A ring of 17 squares around 1/4 of a flux quantum

· A B C D E
F G H ○ ○ I
J ○ ○ ○ K L
M N O P Q ·

A flux f = 1/4 threads the hole ○, and the lettered unit squares are field-free, with Neumann walls. Bound the lowest eigenvalue λ₁ of the continuum magnetic Laplacian.

Bounds, including those on the difference between two levels, are rounded outwards (lower ones down, upper ones up). Gaps and that difference come from the printed bounds.

For an upper bound, let ψ have constant modulus, and let its phase change only across the strips from the hole to the outside: C, D, I, J, N, O and P of length 1; AG, BH, KL and KQ of length 2; FGH of length 3. They cross at right angles in G, H and K, and add like resistors, to Σ1/length = 28/3, so λ₁ ≤ (π/2)²/(17×28/3) ≤ 0.0156.

From below, split ψ into its means on the squares and a remainder, which costs at least π². That gives 1/λ₁ ≤ 1/a + 1/π², where a is the lowest level of the squares' graph Laplacian, with the phase π/2 on MN. Less 0.00963, that matrix has these Gaussian pivots:

square | neighbours | diagonal | pivot
A | B G | 1.99037 | 1.990
B | A C H | 2.99037 | 2.488
C | B D | 1.99037 | 1.588
D | C E | 1.99037 | 1.361
E | D I | 1.99037 | 1.256
F | G J | 1.99037 | 1.990
G | A F H | 2.99037 | 1.840
H | B G | 1.99037 | 0.507
I | E L | 1.99037 | 1.112
J | F M | 1.99037 | 1.083
K | L Q | 1.99037 | 1.990
L | I K | 1.99037 | 0.569
M | J N | 1.99037 | 1.036
N | M O | 1.99037 | 1.025
O | N P | 1.99037 | 1.015
P | O Q | 1.99037 | 1.005
Q | K P | 1.99037 | 0.00011

All 17 are positive, so a > 0.00963 and λ₁ ≥ 0.00962. On Crouzeix–Raviart triangles of diameter h:

h | edges | Liu's bound | linear Ritz | gap/Ritz | time
1 | 118 | 0.0109 | 0.0135 | 19% | 20 ms
1/2 | 440 | 0.0114 | 0.0125 | 8.8% | 30 ms
1/4 | 1696 | 0.01175 | 0.01216 | 3.4% | 80 ms
1/8 | 6656 | 0.01186 | 0.01203 | 1.4% | 0.4 s

Given Liu's bound on a higher level, Lehmann–Goerisch with quartic elements encloses two.

f | graph bound | given | λ₁ | λ₂ | strips' bound
1/10 | 0.00153 | λ₃ ≥ 0.24 | 0.001917 to 0.001918 | 0.1480 to 0.1481 | 3π²/11900 ≤ 0.00249
1/5 | 0.00616 | λ₃ ≥ 0.277 | 0.007656 to 0.007657 | 0.1204 to 0.1205 | 3π²/2975 ≤ 0.00996
1/4 | 0.00962 | λ₃ ≥ 0.298 | 0.01194 to 0.01195 | 0.1066 to 0.1067 | 3π²/1904 ≤ 0.0156
3/10 | 0.0137 | λ₃ ≥ 0.319 | 0.01716 to 0.01717 | 0.09352 to 0.09353 | 27π²/11900 ≤ 0.0224
2/5 | 0.0242 | λ₃ ≥ 0.362 | 0.03022 to 0.03023 | 0.06970 to 0.06971 | 12π²/2975 ≤ 0.0399
9/20 | 0.0301 | λ₃ ≥ 0.379 | 0.03765 to 0.03767 | 0.05955 to 0.05956 | 243π²/47600 ≤ 0.0504
1/2 | 0.0339 | λ₃ ≥ 0.387 | 0.04271 to 0.04272 | 0.05358 to 0.05359 | 3π²/476 ≤ 0.0623

At f = 1/2 they avoid crossing by 0.0108 to 0.0109, and the lower quartic state has these probabilities, in percent and uncertified:

   · 11.4 11.0  9.6  7.3  5.4
 9.7 10.9 11.3    ○    ○  3.4
 7.5    ○    ○    ○  0.7  1.7
 5.4  3.3  1.2  0.1  0.1    ·